Casimir bounds for Mn₁₅ as a triangle between two hexagons

Sites 1, 3, 5, 7…12 are Mn⁴⁺ (s = 3/2); sites 2, 4, 6, 13, 14, 15 are Mn³⁺ (s = 2). H = Σ J Sᵢ·Sⱼ over 24 bonds (model values, cm⁻¹):
J = 40 on 1–6, 2–3, 4–5, 7–8, 8–13, 9–10, 10–14, 11–12, 12–15
J = 30 on 1–3, 1–5, 3–5, 7–9, 7–11, 9–11
J = 20 on 1–2, 3–4, 5–6, 7–12, 8–9, 10–11
J = −4 on 2–13, 4–14, 6–15
Bound E₀, the lowest of its 4.1×10⁹ energies, by splitting H into solvable pieces.

Bounds are rounded outwards (lower ones down, upper ones up). Gaps, the slack and its shares come from the printed numbers.

If H is a sum of pieces, E₀ is at least the sum of their lowest eigenvalues. S(A) sums the spins on the sites A, so S(A)² = Σ s(s+1) + 2Σ Sᵢ·Sⱼ. Two such spins of sizes a and b, coupled to c (written a ⊗ b → c), have S(A)·S(B) = [c(c+1) − a(a+1) − b(b+1)]/2. Images are under the 3 symmetries generated by (1 3 5)(2 4 6)(7 9 11)(8 10 12)(13 14 15).

Minimizing each bond, E₀ ≥ −3×20×(3/2)×(2 + 1) − 6×30×(3/2)×(3/2 + 1) − 6×40×(3/2)×(2 + 1) − 3×4×2×2 − 3×40×(3/2)×(3/2 + 1) − 3×20×(3/2)×(3/2 + 1) = −2748. That would need S₁·S(2,3,5,6) = −2×4.5 − 2×3.75 = −16.5, below its minimum −12.

A star is a site with some of its neighbours. A linear program shares the couplings among stars:
  20 S₁·S(2,5,6) ≥ −20×(3/2)×(11/2 + 1) = −195; likewise S₃·S(1,2,4) and S₅·S(3,4,6)
  15 S₇·S(9,11,12) ≥ −15×(3/2)×(9/2 + 1) = −123.75; likewise S₉·S(7,8,11) and S₁₁·S(7,9,10)
  5 S₈·S(7,9,13) ≥ −5×(3/2)×(5 + 1) = −45; likewise S₁₀·S(9,11,14) and S₁₂·S(7,11,15)
  10 S₁·S(5,6) ≥ −10×(3/2)×(7/2 + 1) = −67.5; likewise S₃·S(1,2) and S₅·S(3,4)
  35 S₈·S(7,13) ≥ −35×(3/2)×(7/2 + 1) = −236.25; likewise S₁₀·S(9,14) and S₁₂·S(11,15)
  10 S₁·S₆ ≥ −10×(3/2)×(2 + 1) = −45; likewise S₂·S₃ and S₄·S₅
  −4 S₂·S₁₃ ≥ −4×2×2 = −16; likewise S₄·S₁₄ and S₆·S₁₅
Pairs in several pieces get their full J: 20 + 10 = 30 on 1–3; 20 + 2×10 = 40 on 1–6; 35 + 5 = 40 on 7–8, 8–13; 2×15 = 30 on 7–9; 15 + 5 = 20 on 7–12 (and pairs equivalent by symmetry). So E₀ ≥ −3×195 − 3×123.75 − 3×45 − 3×67.5 − 3×236.25 − 3×45 − 3×16 = −2185.5. No weights do better: ⟨Sᵢ·Sⱼ⟩ = −3 on 1–2, 3–4, 5–6, 7–9, 7–11, 9–11; −2.25 on 1–3, 1–5, 3–5, 7–8, 7–12, 8–9, 9–10, 10–11, 11–12; −4.5 on 1–6, 2–3, 4–5, 8–13, 10–14, 12–15; 4 on 2–13, 4–14, 6–15 obeys all such inequalities at this energy. But it makes S(7,9,11)² = 11.25 + 2×(−3×3) = −6.75, below its minimum 0.75.

Adding triangles:
  10 S(1,2,3)² ≥ 0; likewise S(1,5,6)² and S(3,4,5)²
  5 S(1,3,5)² ≥ 5×(1/2)×(3/2) = 3.75
  10 S(7,8,9)² ≥ 10×(1/2)×(3/2) = 7.5; likewise S(7,11,12)² and S(9,10,11)²
  5 S(7,9,11)² ≥ 5×(1/2)×(3/2) = 3.75
  20 S₈·S(7,13) ≥ −20×(3/2)×(7/2 + 1) = −135; likewise S₁₀·S(9,14) and S₁₂·S(11,15)
  20 S₁·S₆ ≥ −20×(3/2)×(2 + 1) = −90; likewise S₂·S₃ and S₄·S₅
  −4 S₂·S₁₃ ≥ −4×2×2 = −16; likewise S₄·S₁₄ and S₆·S₁₅
  20 S₈·S₁₃ ≥ −20×(3/2)×(2 + 1) = −90; likewise S₁₀·S₁₄ and S₁₂·S₁₅
Pairs in several pieces get their full J: 20 + 10 = 30 on 1–3, 7–9; 2×20 = 40 on 1–6, 7–8, 8–13 (and pairs equivalent by symmetry). Subtract the squares' s(s+1) terms, 180×3.75 + 30×6 = 855. So E₀ ≥ 3.75 + 3×7.5 + 3.75 − 3×135 − 3×90 − 3×16 − 3×90 − 855 = −1818. Bicliques such as S(1,3)·S(2,5) gain nothing.

S(A)², S(B)² and S(A)·S(B) commute, so mixed pieces are solvable too, bonded or not:
  6 S(7,9)·S(8,11) + 6 S(7,9)² is least at 2 ⊗ 3 → 1: 6×(−8) + 6×6 = −12 [3 images]
  20 S₈·S(7,9,13) + 3 S(7,9,13)² is least at 3/2 ⊗ 5 → 7/2: 20×(−9) + 3×30 = −90 [3 images]
  12 S₁·S(2,3) + 11 S(2,3)² is least at 3/2 ⊗ 1/2 → 1: 12×(−1.25) + 11×0.75 = −6.75 [3 images]
  18 S₁·S(5,6) + 4 S(5,6)² is least at 3/2 ⊗ 5/2 → 1: 18×(−5.25) + 4×8.75 = −59.5 [3 images]
  −6 S₇·S(12,15) + 3 S(12,15)² is least at 3/2 ⊗ 3/2 → 3: −6×2.25 + 3×3.75 = −2.25 [3 images]
  14 S₈·S(7,13) − 3 S(7,13)² is least at 3/2 ⊗ 7/2 → 2: 14×(−6.75) − 3×15.75 = −141.75 [3 images]
  −4 S₂·S₁₃ ≥ −4×2×2 = −16; likewise S₄·S₁₄ and S₆·S₁₅
Pairs in several pieces get their full J: 12 + 8 = 20 on 1–2; 18 + 12 = 30 on 1–3; 22 + 18 = 40 on 1–6; 20 + 14 + 6 = 40 on 7–8, 8–13; 12 + 3×6 = 30 on 7–9; 20 + 6 − 6 = 20 on 7–12; 6 − 6 = 0 on 7–13, 7–15 (and pairs equivalent by symmetry). Subtract the squares' s(s+1) terms, 99×3.75 + 54×6 = 695.25. So E₀ ≥ −3×12 − 3×90 − 3×6.75 − 3×59.5 − 3×2.25 − 3×141.75 − 3×16 − 695.25 = −1680.

Any state's mean energy bounds E₀ from above. A collinear state with 3, 5, 6, 8, 10, 11, 15 down frustrates 1–2, 3–5, 5–6, 7–9, 7–12, 10–11 and gives −6×120 − 3×90 − 4×67.5 − 60 − 45 − 3×16 + 2×45 + 2×60 + 2×67.5 = −1068. In a coupled state Sᵢ acts as gᵢS(A) (projection theorem), with g = 1 at first. Joining A to B adds the energy K times the product S(A)·S(B), where K = Σ J gᵢgⱼ over the bonds between them:
  Align S(7,13) to 7/2: g = 3/7 for s = 3/2 and 4/7 for s = 2.
  Align S(9,14) to 7/2: g = 3/7 for s = 3/2 and 4/7 for s = 2.
  Align S(11,15) to 7/2: g = 3/7 for s = 3/2 and 4/7 for s = 2.
  S₄ with S₅, 2 ⊗ 3/2 → 1/2: product (0.75 − 6 − 3.75)/2 = −4.5, K = 40, energy −180; g scales by (6 − 4.5)/0.75 = 2 and −1.
  S(7,13) with S₈, 7/2 ⊗ 3/2 → 2: product (6 − 15.75 − 3.75)/2 = −6.75, K = 40×(3/7) + 40×(4/7) = 40, energy −270; g scales by (15.75 − 6.75)/6 = 3/2 and −1/2.
  S₁ with S₆, 3/2 ⊗ 2 → 1/2: product (0.75 − 3.75 − 6)/2 = −4.5, K = 40, energy −180; g scales by (3.75 − 4.5)/0.75 = −1 and 2.
  S(11,15) with S₁₂, 7/2 ⊗ 3/2 → 2: product (6 − 15.75 − 3.75)/2 = −6.75, K = 40×(3/7) + 40×(4/7) = 40, energy −270; g scales by (15.75 − 6.75)/6 = 3/2 and −1/2.
  S(9,14) with S₁₀, 7/2 ⊗ 3/2 → 2: product (6 − 15.75 − 3.75)/2 = −6.75, K = 40×(3/7) + 40×(4/7) = 40, energy −270; g scales by (15.75 − 6.75)/6 = 3/2 and −1/2.
  S(1,6) with S(11,12,15), 1/2 ⊗ 2 → 5/2: product (8.75 − 0.75 − 6)/2 = 1, K = −4×(6/7)×2 = −48/7, energy −48/7; g scales by (0.75 + 1)/8.75 = 1/5 and 4/5.
  S(4,5) with S(9,10,14), 1/2 ⊗ 2 → 5/2: product (8.75 − 0.75 − 6)/2 = 1, K = −4×(6/7)×2 = −48/7, energy −48/7; g scales by (0.75 + 1)/8.75 = 1/5 and 4/5.
  S(1,6,11,12,15) with S(4,5,9,10,14), 5/2 ⊗ 5/2 → 3: product (12 − 8.75 − 8.75)/2 = −2.75, K = 30×(−1/5)×(−1/5) + 20×(−1/5)×(2/5) + 30×(18/35)×(18/35) + 20×(−2/5)×(18/35) = 838/245, energy −4609/490; g scales by 1/2 and 1/2.
  S(1,4,5,6,9,10,11,12,14,15) with S(7,8,13), 3 ⊗ 2 → 1: product (2 − 12 − 6)/2 = −8, K = 2×30×(9/35)×(9/14) + 20×(−1/2)×(9/35) + 20×(−1/5)×(9/14) = 234/49, energy −1872/49; g scales by (12 − 8)/2 = 2 and −1.
  S₂ with S₃, 2 ⊗ 3/2 → 1/2: product (0.75 − 6 − 3.75)/2 = −4.5, K = 40, energy −180; g scales by (6 − 4.5)/0.75 = 2 and −1.
  S(1,4…15) with S(2,3), 1 ⊗ 1/2 → 1/2: product (0.75 − 2 − 0.75)/2 = −1, K = 20×(−1/5)×2 + 2×30×(−1)×(−1/5) + 20×(−1)×(2/5) − 4×(−6/7)×2 = 20/7, energy −20/7.
So E₀ ≤ −3×180 − 3×270 − 2×48/7 − 4609/490 − 1872/49 − 20/7 < −1414.1, with S = 1/2.

method | certified E₀ | relative gap to −1483.6
24 bonds | ≥ −2748.0 | 85%
+ 93 stars | ≥ −2185.5 | 47%
+ 8 triangles | ≥ −1818.0 | 23%
+ 6 bicliques | ≥ −1818.0 | 23%
21 pieces as above | ≥ −1680.0 | 13%
best mixed pieces found on pairs, ≤ 6 connected sites, stars or bicliques (0.4 s) | ≥ −1646.2 | 11%
SDP, ⟨O†O⟩ ≥ 0 for O linear in the spins (35 moments, <0.1 s) | ≥ −1861.4 | 25%
SDP, O quadratic (1890 moments, 6 s) | ≥ −1510.3 | 1.8%
collinear | ≤ −1068.0 | 28%
coupled | ≤ −1414.1 | 4.7%
matrix-product state (80 multiplets kept, S = 1/2, 4 s) | ≤ −1483.6 | 0

Uncertified ⟨Sᵢ·Sⱼ⟩, averaged over images, in the matrix-product state (coupled state in brackets): 0.26 (0.34) on 1–2, −1.00 (−0.17) on 1–3, −4.02 (−4.50) on 1–6, 2.65 (1.71) on 2–13, −2.41 (−2.89) on 7–8, −1.43 (−1.12) on 7–9, 0.05 (0.87) on 7–12, −4.00 (−3.86) on 8–13. The last split's slack, −1483.6 + 1680 = 196.4, divides among its pieces by how far their means in that state (from unrounded correlations) exceed their minima:
piece | mean | minimum | share with images
12 S₁·S(2,3) + 11 S(2,3)² | 9.9 | −6.75 | 25%
18 S₁·S(5,6) + 4 S(5,6)² | −49.3 | −59.5 | 16%
20 S₈·S(7,9,13) + 3 S(7,9,13)² | −80.7 | −90 | 14%
6 S(7,9)·S(8,11) + 6 S(7,9)² | −3.4 | −12 | 13%
−6 S₇·S(12,15) + 3 S(12,15)² | 5.7 | −2.25 | 12%
14 S₈·S(7,13) − 3 S(7,13)² | −134.4 | −141.75 | 11%
−4 S₂·S₁₃ | −10.6 | −16 | 8%
Rounding makes the shares total 99%.